Three charges, L = 1 with even parity: bounding the angular correlation from both sides by a moment bootstrap

Particles 1, 2 and 3 move with masses 1, 1 and 0.5 and charges −1, −1 and 4, and their centre of mass is at rest. The distances of 1 and 2 from 3 are a and b, and from each other u. Throughout, ∇² stands for Σ∇ᵢ²/mᵢ and ∇f·∇g for Σ∇ᵢf·∇ᵢg/mᵢ, summed over the moving particles. E is the lowest level with orbital angular momentum 1 and even parity. In units with ħ = 1, in which the Coulomb energy of unit charges at unit distance is 1,
  H = −∇²/2 + V, with V = −4/a − 4/b + 1/u.
Take it as known from a trial state that E ≤ −1.2199. The trial state's other means are not bounds, however. The task is to bound the angular correlation in the exact state, without a basis set.

Use Hylleraas's coordinates s = a + b, t = a − b and u. Let p = ab, and let c = (a² + b² − u²)/(2ab) be the cosine of the angle at 3. So V = 1/u − 4s/p, and the configurations are |t| ≤ u ≤ s. The Cartesian coordinates x₁, y₁, x₂, y₂ are measured from 3. The lowest state with angular momentum 0 about the z axis is unique and has no nodes beyond those that its symmetry forces, so it is χ times a function of s, t and u that is even in t, where χ = x₁y₂ − y₁x₂. As ∇²χ = 0, ∇²(χf) = χΔf, where Δf = ∇²f + 2∇χ·∇f/χ. Then
  |∇s|² = 6 + 4c, |∇t|² = 6 − 4c, |∇u|² = 2, ∇s·∇t = 0, ∇s·∇u = s(1 − c)/u, ∇t·∇u = t(1 + c)/u, Δs = 12s/p, Δt = −12t/p, Δu = 8/u.
The quantity to bound is the mean of O = c. In the trial state, which comes from a large variational calculation, this mean is about 0.272 (computed).

Let ψ be the lowest state, ⟨X⟩ the mean of X with weight |ψ|², and g = ∇ ln(ψ/χ). For any function f, ⟨f(H − E)⟩ = 0, which after integrating by parts reads
  ⟨f|g|²/2 + f(V − E) − Δf/4⟩ = 0.
For any vector field Y, integrating by parts gives
  ⟨Y·g + div Y/2⟩ = 0,
where div includes the weight |χ|², so that div(h∇v) = ∇h·∇v + hΔv. Here Y and ∇f must stay bounded near the charges, have no jumps, and grow at most like a power, so that no boundary term is left. The bootstrap keeps a few of these identities, forgets that they come from a wave function, and allows any probability distribution of the configuration and of g that satisfies them. The bound is the most extreme mean of any allowed distribution. An identity that this distribution already satisfies can't improve it alone. One that it violates may not either, if other distributions tie with it. To prove a bound, add the identities with multipliers, so that f and Y become sums, and κ multiplies the virial theorem, ⟨|g|²/2 − V′/2⟩ = 0, where V′ is the derivative of V with respect to a dilation, which multiplies each term by its degree in length. Completing the square in g gives
  ⟨f(V − E) − κV′/2 − Δf/4 + div Y/2 − |Y|²/(2(f + κ))⟩ ≤ 0, provided that f ≥ 0 and f + κ ≥ 0.
As f ≥ 0, this stays true with E raised to −1.2199. Call the function in these brackets U. Then if O + U ≥ C everywhere, ⟨O⟩ ≥ C, and if O − U ≤ C everywhere, ⟨O⟩ ≤ C. “Proved” means that this was verified rigorously for all configurations by Bernstein subdivision. Proved bounds are rounded outwards. Limits are for ε → 0⁺, and a vanishing probability can still add to a mean that is large there. The distributions are rounded, so they meet even the kept identities only to within about 3% of their terms.

Each round scans a list of 25 simple identities for single additions, taking each f with its matching Y. It also looks for groups, by adding all the identities up to some degree and, if they gain, dropping the least useful in turn. It sets aside additions that gain too little, are numerically doubtful, or would bring more than 8 new identities or 18 in all. Of the rest it keeps the one with the largest estimate of ln(old gap/new gap)/(n + 1), even if another has a better bound. Here n is the number of identities added, and the gap is to the trial state's mean of O. Any other additions shown are picked afterwards, and only if their bounds are worse and don't nearly tie. The tests on the distributions also come afterwards, and play no part in the choice.

First the lower bound. Start with (1) and (2):
  (1) f = 1: ⟨|g|²⟩/2 + ⟨1/u⟩ − 4⟨s/p⟩ − E = 0.
  (2) Y = ∇s: ⟨∇s·g⟩ + 6⟨s/p⟩ = 0.
With f = 1.12 and Y = 0.75∇s, ⟨O⟩ ≥ −0.15 is proved.
The allowed distribution with the smallest ⟨O⟩ is about this one (computed), which no wave function has:
  probability 0.58 at s = 2/ε, t = 0, u = 1/ε (both far away, 60° apart as seen from 3), with g = −0.67∇s
  probability 0.42 at s = 1/ε, t = 0, u = 1/ε (both far away, in line on opposite sides of 3), with g = −0.67∇s
  probability 0.3ε at s = 5 + ε, t = 5, u = 5 (particle 2 at 3, in line on the same side of 3), with g = −0.67∇s

Round 1. Some of the candidate identities, tested on this distribution with E = −1.2199:
  (3) Y = ∇u: ⟨∇u·g⟩ + 4⟨1/u⟩ = 0.
    Here the left side is −0.951 + 0 ≈ −0.951.
  (4) f = u: ⟨u|g|²⟩/2 − 2⟨1/u⟩ + 1 − 4⟨su/p⟩ − E⟨u⟩ = 0.
    Here the left side tends to +∞.
  (5) Y = u∇s: ⟨u∇s·g⟩ + ⟨s(1 − c)/u⟩/2 + 6⟨su/p⟩ = 0.
    Here the left side tends to −∞.
  (6) Y = u∇u: ⟨u∇u·g⟩ + 5 = 0.
    Here the left side tends to −∞.
  (7) Y = t∇t: ⟨t∇t·g⟩ + 3 − 6⟨t²/p⟩ − 2⟨c⟩ = 0.
    Here the left side is 0 + 3.0 − 18.0 + 0.3 ≈ −14.7.
  (8) f = s: ⟨s|g|²⟩/2 + ⟨s/u⟩ − 3⟨s/p⟩ − 4⟨s²/p⟩ − E⟨s⟩ = 0.
    Here the left side tends to +∞.
  (9) Y = s∇s: ⟨s∇s·g⟩ + 3 + 6⟨s²/p⟩ + 2⟨c⟩ = 0.
    Here the left side tends to −∞.
  (10) The virial theorem, from ⟨[H, G]⟩ = 0 for the generator G of dilations: ⟨|g|²⟩/2 + ⟨1/u⟩/2 − 2⟨s/p⟩ = 0.
    Here the left side is 1.23 + 0 − 1.20 ≈ 0.03.
Adding identities to those kept so far would give (computed):
  (3): ⟨O⟩ ≥ −0.01
  (4), (5), (6) and (7): ⟨O⟩ ≥ 0.14
  (4) and (5): no gain (meaning under about 1% of what is left to gain)
  (8) and (9): no gain
  (10): no gain
Keep (4), (5), (6) and (7). Leaving one of them out would give, for example (computed):
  (4), (5) and (7) alone: ⟨O⟩ ≥ 0.11
  (4), (5) and (6) alone: no gain
With f = 1.43 + 0.18u and Y = (0.96 + 0.08u)∇s − 0.04t∇t + 0.07u∇u, ⟨O⟩ ≥ 0.135 is proved.
The allowed distribution with the smallest ⟨O⟩ is about this one (computed), which no wave function has:
  probability 0.99 at s = 7.13, t = 0, u = 4.68 (82° apart as seen from 3), with g = −0.587∇s − 0.14∇u
  probability 0.01 at s = 4.9, t = 4.7, u = 4.7 (in line on the same side of 3), with g = −0.587∇s + 0.083∇t − 0.14∇u
  probability 0.058ε at s = 1.3/ε, t = 0, u = 0.3/ε (both far away, 27° apart as seen from 3), with g = −0.444∇s − 0.389∇u
  probability 0.01ε² at s = ε + ε², t = ε, u = ε (both at 3, in line on the same side of 3), with g = −0.671∇s

Round 2. Some of the candidate identities, tested on this distribution with E = −1.2199:
  (10) as above.
    Here the left side is 1.26 + 0.11 − 1.35 ≈ 0.02.
  (3) as above.
    Here the left side is −1.04 + 0.85 ≈ −0.19.
Adding identities to those kept so far would give (computed):
  (10): no gain
  (3): ⟨O⟩ ≥ 0.163
Keep (3). With f = 1.49 + 0.159u and Y = (1 + 0.066u)∇s − 0.04t∇t + (0.085u − 0.12)∇u, ⟨O⟩ ≥ 0.161 is proved.

Round 3. Some of the candidate identities:
  (11) f = u²: ⟨u²|g|²⟩/2 − 5 + ⟨u⟩ − 4⟨su²/p⟩ − E⟨u²⟩ = 0.
  (12) Y = u²∇s: ⟨u²∇s·g⟩ + ⟨s(1 − c)⟩ + 6⟨su²/p⟩ = 0.
  (13) Y = u²∇u: ⟨u²∇u·g⟩ + 6⟨u⟩ = 0.
  (14) Y = tu∇t: ⟨tu∇t·g⟩ + ⟨t²(1 + c)/u⟩/2 + ⟨u(3 − 2c)⟩ − 6⟨t²u/p⟩ = 0.
  (15) f = su: ⟨su|g|²⟩/2 + ⟨s(c − 5)/u⟩/2 + ⟨s⟩ − 3⟨su/p⟩ − 4⟨s²u/p⟩ − E⟨su⟩ = 0.
  (16) Y = su∇s: ⟨su∇s·g⟩ + ⟨s²(1 − c)/u⟩/2 + ⟨u(3 + 2c)⟩ + 6⟨s²u/p⟩ = 0.
  (17) f = t²: ⟨t²|g|²⟩/2 + ⟨2c − 3⟩ + ⟨t²/u⟩ + 6⟨t²/p⟩ − 4⟨st²/p⟩ − E⟨t²⟩ = 0.
Adding identities to those kept so far would give (computed):
  (15) and (16): no gain
  (10): no gain
  (10), (11), (12), (13), (14) and (17): ⟨O⟩ ≥ 0.210
  (8) and (9): ⟨O⟩ ≥ 0.164
Keep (10), (11), (12), (13), (14) and (17). Leaving one of them out would give, for example (computed):
  (10), (11), (12), (13) and (14) alone: ⟨O⟩ ≥ 0.208
  (11), (12), (13), (14) and (17) alone: ⟨O⟩ ≥ 0.201
With f = 0.8265 + 0.084u − 0.001t² + 0.05065u², Y = (0.651 + 0.07u + 0.0211u²)∇s + (0.01t − 0.012tu)∇t + (−0.18 + 0.024u + 0.0267u²)∇u and κ = 0.3, ⟨O⟩ ≥ 0.208 is proved.
One more round was tried, but did not end in a better proved bound.

Now the upper bound. Start with (1) and (2).
These alone give nothing beyond the range of O itself (computed).

Round 1. Some of the candidate identities:
  (18) f = s²: ⟨s²|g|²⟩/2 − 3 + ⟨s²/u⟩ − 6⟨s²/p⟩ − 2⟨c⟩ − 4⟨s³/p⟩ − E⟨s²⟩ = 0.
  (19) Y = s²∇s: ⟨s²∇s·g⟩ + 6⟨s⟩ + 6⟨s³/p⟩ + 4⟨sc⟩ = 0.
Adding identities to those kept so far would give (computed):
  (3), (4), (6), (7), (8) and (9): ⟨O⟩ ≤ 0.53
  (4) and (5): no gain
  (10): no gain
  (3): no gain
  (18) and (19): no gain
Keep (3), (4), (6), (7), (8) and (9). Leaving one of them out would give, for example (computed):
  (3), (4), (6), (7) and (8) alone: no gain
  (3), (4), (6), (8) and (9) alone: no gain
With f = 0.203s + 0.061u and Y = (0.16 + 0.1s)∇s − 0.08t∇t + (0.2 + 0.13u)∇u, ⟨O⟩ ≤ 0.54 is proved.

Round 2. Some of the candidate identities:
  (20) Y = s∇u: ⟨s∇u·g⟩ + ⟨s(9 − c)/u⟩/2 = 0.
  (21) Y = su∇u: ⟨su∇u·g⟩ + ⟨s(11 − c)⟩/2 = 0.
  (22) Y = st∇t: ⟨st∇t·g⟩ + ⟨s(3 − 2c)⟩ − 6⟨st²/p⟩ = 0.
  (23) Y = t²∇s: ⟨t²∇s·g⟩ + 6⟨st²/p⟩ = 0.
Adding identities to those kept so far would give (computed):
  (20): ⟨O⟩ ≤ 0.509
  (17) and (23): no gain
  (10), (13), (18), (19), (20), (21) and (22): ⟨O⟩ ≤ 0.324
  (10): ⟨O⟩ ≤ 0.509
Keep (10), (13), (18), (19), (20), (21) and (22). Leaving one of them out would give, for example (computed):
  (10), (13), (18), (20), (21) and (22) alone: ⟨O⟩ ≤ 0.483
  (13), (18), (19), (20), (21) and (22) alone: ⟨O⟩ ≤ 0.384
With f = 0.012 + 0.27s + 0.159u + 0.027s², Y = (0.51 + 0.2s + 0.013s²)∇s + (−0.114t − 0.007st)∇t + (−0.027 − 0.095s + 0.406u + 0.027su − 0.0165u²)∇u and κ = 1.1, ⟨O⟩ ≤ 0.326 is proved.

Round 3. Some of the candidate identities:
  (24) Y = t²∇u: ⟨t²∇u·g⟩ + ⟨t²(5 + c)/u⟩ = 0.
  (25) Y = s²∇u: ⟨s²∇u·g⟩ + ⟨s²(5 − c)/u⟩ = 0.
Adding identities to those kept so far would give (computed):
  (24): no gain
  (25): no gain
  (17), (23) and (24): ⟨O⟩ ≤ 0.304
  (5): ⟨O⟩ ≤ 0.323
Keep (17), (23) and (24). Leaving one of them out would give, for example (computed):
  (17) and (24) alone: no gain
With f = 0.0473 + 0.527s + 0.17u + 0.0214s² + 0.0245t², Y = (0.7701 + 0.33s + 0.01s² + 0.012t²)∇s + (−0.13t − 0.0087st)∇t + (−0.1018 − 0.127s + 0.588u + 0.023su + 0.01t² − 0.0126u²)∇u and κ = 1.4, ⟨O⟩ ≤ 0.306 is proved.

Together, 0.208 ≤ ⟨O⟩ ≤ 0.306.